Two electrons on a 3-sphere, between two solvable couplings

Two electrons on the surface of a 3-sphere in ℝ⁴ have H = −½(∇₁² + ∇₂²) + V, with V = 10/r along the chord r, for unit radius. For a radius of 10 bohr the energy is E/100 hartree. E is the lowest level of symmetry ³P°, whose states are functions of r times z₁ − z₂.

Bounds are rounded outwards (lower ones down, upper ones up), and λ's fraction of the way between the solvable couplings is rounded down. Relative errors come from the printed numbers.

Write the state as f(r) times the free state with orbital momenta 0 and 1. On f, H = 3/2 + K + V, and means ⟨…⟩ have the weight r⁴(4 − r²)^(1/2) on [0, 2]. Here Krᵏ = ¼k(k + 6) rᵏ − k(k + 3) rᵏ⁻². With V = λ/r and ε = E − 3/2, f = Σcₖrᵏ needs k(k + 3)cₖ = λcₖ₋₁ + [¼(k − 2)(k + 4) − ε]cₖ₋₂, with c₀ = 1.

To end at degree 2 the series needs ε = 4, and then c₁ = (1/4)λ, c₂ = −2/5 + (1/40)λ² and c₃ = −(77/1440)λ + (1/720)λ³. The largest zero of c₃, λ² = 77/2, λ ≈ 6.2048368, gives the nodeless ground state f ≈ 1 + 1.551r + 0.5625r².

To end at degree 3 the series needs ε = 27/4, and then c₁ = (1/4)λ, c₂ = −27/40 + (1/40)λ², c₃ = −(77/720)λ + (1/720)λ³ and c₄ = 297/4480 − (253/40320)λ² + (1/20160)λ⁴. The largest zero of c₄, λ² = 253/4 + √(42625/16), λ ≈ 10.717488, gives likewise f ≈ 1 + 2.679r + 2.197r² + 0.5636r³.

ε(λ) is concave, being a minimum of linear functions, and λ = 10 lies at least 0.84100 of the way from 6.2048368 to 10.717488, so ε ≥ 4 + 0.84100 × 11/4 ≥ 6.3127. The two exact states, used as trial states, give the tangents 4 + 3.7951632 × 0.6201817 ≤ 6.35370 and 27/4 − 0.717488 × 0.6002878 ≤ 6.31931, whose slopes are their means of 1/r.

At λ = 10 itself, take ε = 6.23, the best from a scan, and stop at degree 3, working with exact coefficients and rounding only for display:
f ≈ 1 + 2.5r + 1.877r² + 0.42056r³
(K + V − 6.23)f ≈ 0.01985r² + 0.2187r³.
Both are positive, so Barta gives ε ≥ 6.23.
With 8.4 and degree 2:
f ≈ 1 + 2.5r + 1.66r²
(K + V − 8.4)f ≈ −0.02500r − 7.304r².
Their signs differ everywhere, so the mean energy is lower and ε ≤ 8.4.

⟨Krᵏ⟩ = 0 and ⟨r⟩ = μ = (512/105)/π ≈ 1.552140 give ⟨r²⟩ = 5/2, ⟨r³⟩ = (8/3)μ, ⟨r⁴⟩ = 7, ⟨r⁵⟩ = (256/33)μ and ⟨r⁶⟩ = 21. So Barta's unrounded f has ⟨f²⟩ ≈ 138.20, mean 6.23 + 0.08843804 and variance 0.0002219. The series ends at degree 4 with one change of sign at λ ≈ 7.675, where the second level is therefore at least 10, and it rises with λ, so Temple subtracts 0.0002219/(10 − 6.31843804).

Against the estimate ε ≈ 6.31839700 from 14 powers:
method | ε | relative error
chord | ≥ 6.3127 | 0.090%
series of degree 3 | ≥ 6.23 | 1.4%
Temple | ≥ 6.318377 | 0.00032%
better tangent | ≤ 6.31931 | 0.014%
series of degree 2 | ≤ 8.4 | 33%
mean of Barta's f | ≤ 6.318439 | 0.00066%
Hence 7.818377 ≤ E ≤ 7.818439.